Six strictly correlated electrons in a power-law dot with a Gaussian core

In the continuous plane, six electrons have a density ρ that is the sum of a part ∝ exp(−r²), holding 1.5, and a part ∝ (1 + r²/36)⁻⁵, holding 4.5. Pairs at distance d repel with w = 1/d. V is the least mean repulsion of any plan, a joint distribution of the 6 positions with density ρ.

Bounds on V are rounded outwards (lower ones down, upper ones up), and percentages come from the printed numbers.

A first bound uses only ∫r²ρ = 1.5·1 + 4.5·12 = 55.5. As Σ_{i<j} d² = 6Σ|r_i|² − |Σr_i|², the mean d² of the 15 pairs is at most (2/5)·55.5 = 22.2, and since w is falling and convex in d², V is at least 15 times w at that d²: V ≥ 3.18.

Upper bounds. The mean number N(r) within r is 1, 2, … at r = 0.792, 1.31, 1.98, 2.84, 4.05. Cut ρ into 2400 thin annuli of equal weight, deal them into 400 equally likely configurations, optimize each one's angles and rotate it at random. Placing electrons at N(r) = t, 1 + t, 2 + t, … for 0 < t < 1 gives V ≤ 4.78984, the zigzag t, 2 − t, 2 + t, 4 − t, 4 + t, … gives 4.72337, and annealing the deal gives 4.71276 (5 s).

Lower bounds. Suppose w ≥ g = u(r) + u(r′) + Σ_{l≤L} K_l(r, r′) cos lθ at all radii and mutual angles θ, where each kernel K_l is positive semidefinite. Summed over all pairs and self-pairs, its term is a sum of squared multipole moments, which average at least those of ρ (zero for l > 0). So V ≥ 5∫ρu + ½∬ρρK₀ − ½Σ∫ρK_l(r, r). A semidefinite program finds g in 18 radial splines, and interval arithmetic checks it everywhere, lowering it slightly where needed. Gaps to the best plan are relative to its repulsion:
L | unknowns | V ≥ | gap | time | g at r = r′ = 2
0 | 171 | 3.94909 | 16% | 5 s | 0.250
1 | 342 | 4.62411 | 1.9% | 6 s | 0.345 + 0.115 cos θ
2 | 513 | 4.71194 | 0.017% | 10 s | 0.389 + 0.174 cos θ + 0.035 cos 2θ
3 | 684 | 4.71204 | 0.015% | 11 s | 0.390 + 0.176 cos θ + 0.036 cos 2θ
4 | 855 | 4.71205 | 0.015% | 12 s | 0.390 + 0.176 cos θ + 0.037 cos 2θ
Terms of g under 0.0005 in size are left out.

So 4.71205 ≤ V ≤ 4.71276. What follows is uncertified.

The bound's derivative approximates the Kantorovich potential v = δV/δρ; a trap −v would balance the repulsion. The last three columns are averages over the best plan, for an electron at r and for the count within r:
r | N(r) | ρ | v − v(6.5) | r² × outward force | distance to nearest neighbour | count's variance
0.32 | 0.20 | 0.59 | 2.08 | 0.04 | 1.6 | 0.16
0.58 | 0.59 | 0.49 | 1.96 | 0.18 | 1.5 | 0.24
0.86 | 1.14 | 0.37 | 1.80 | 0.46 | 1.5 | 0.14
1.1 | 1.61 | 0.28 | 1.65 | 0.78 | 1.6 | 0.30
1.4 | 2.15 | 0.19 | 1.46 | 1.22 | 1.7 | 0.37
1.8 | 2.75 | 0.12 | 1.22 | 1.79 | 1.9 | 0.20
2.2 | 3.27 | 0.088 | 1.02 | 2.30 | 2.2 | 0.25
2.7 | 3.85 | 0.064 | 0.801 | 2.83 | 2.5 | 0.45
3.2 | 4.35 | 0.046 | 0.625 | 3.26 | 2.8 | 0.36
3.8 | 4.83 | 0.029 | 0.454 | 3.67 | 3.3 | 0.14
4.9 | 5.42 | 0.012 | 0.221 | 4.19 | 4.1 | 0.24
6.5 | 5.80 | 0.0033 | 0 | 4.62 | 5.4 | 0.16

How closely the rounded series for g follow w at r = r′ = 2 (rounded and not yet lowered, they can slightly exceed it):
θ | w | L = 1 | L = 2 | L = 4
15° | 1.915 | 0.456 | 0.587 | 0.592
30° | 0.966 | 0.445 | 0.557 | 0.561
45° | 0.653 | 0.426 | 0.512 | 0.514
60° | 0.500 | 0.403 | 0.459 | 0.460
75° | 0.411 | 0.375 | 0.404 | 0.404
90° | 0.354 | 0.345 | 0.354 | 0.353
105° | 0.315 | 0.315 | 0.314 | 0.312
120° | 0.289 | 0.288 | 0.285 | 0.284
150° | 0.259 | 0.245 | 0.256 | 0.256
180° | 0.250 | 0.230 | 0.250 | 0.251

Each program's dual is a relaxed pair distribution. In any plan 6 + 2⟨Σ_{i<j} cos lθ⟩ is a mean square, but these distributions need to keep it nonnegative only for l ≤ L:
l | L = 1 | L = 2 | L = 4 | plan
1 | 0.5 | 0.01 | 0.01 | 0.004
2 | −18 | 2.8 | 2.7 | 2.7
3 | 17 | −0.7 | 0.1 | 0.03
4 | 20 | 18 | 19 | 17
5 | −6 | −2.1 | −0.2 | 0.1
6 | 3 | 9 | 9 | 8

Some of the plan's configurations, as radii and angles from the outermost, with their repulsion before rounding:
7.4 at 0°, 2.4 at 137°, 2.4 at 227°, 1.6 at 50°, 1.5 at 314°, 0.23 at 180°: repulsion 4.66
5.9 at 0°, 3.1 at 167°, 2.2 at 258°, 1.8 at 81°, 1.1 at 346°, 0.40 at 180°: repulsion 4.72
5.1 at 0°, 3.5 at 162°, 2.4 at 256°, 1.7 at 78°, 0.98 at 340°, 0.53 at 181°: repulsion 4.73
4.6 at 0°, 3.7 at 152°, 2.7 at 252°, 1.5 at 73°, 0.91 at 330°, 0.64 at 182°: repulsion 4.74
4.2 at 0°, 4.2 at 167°, 2.3 at 263°, 1.8 at 84°, 0.74 at 346°, 0.72 at 181°: repulsion 4.74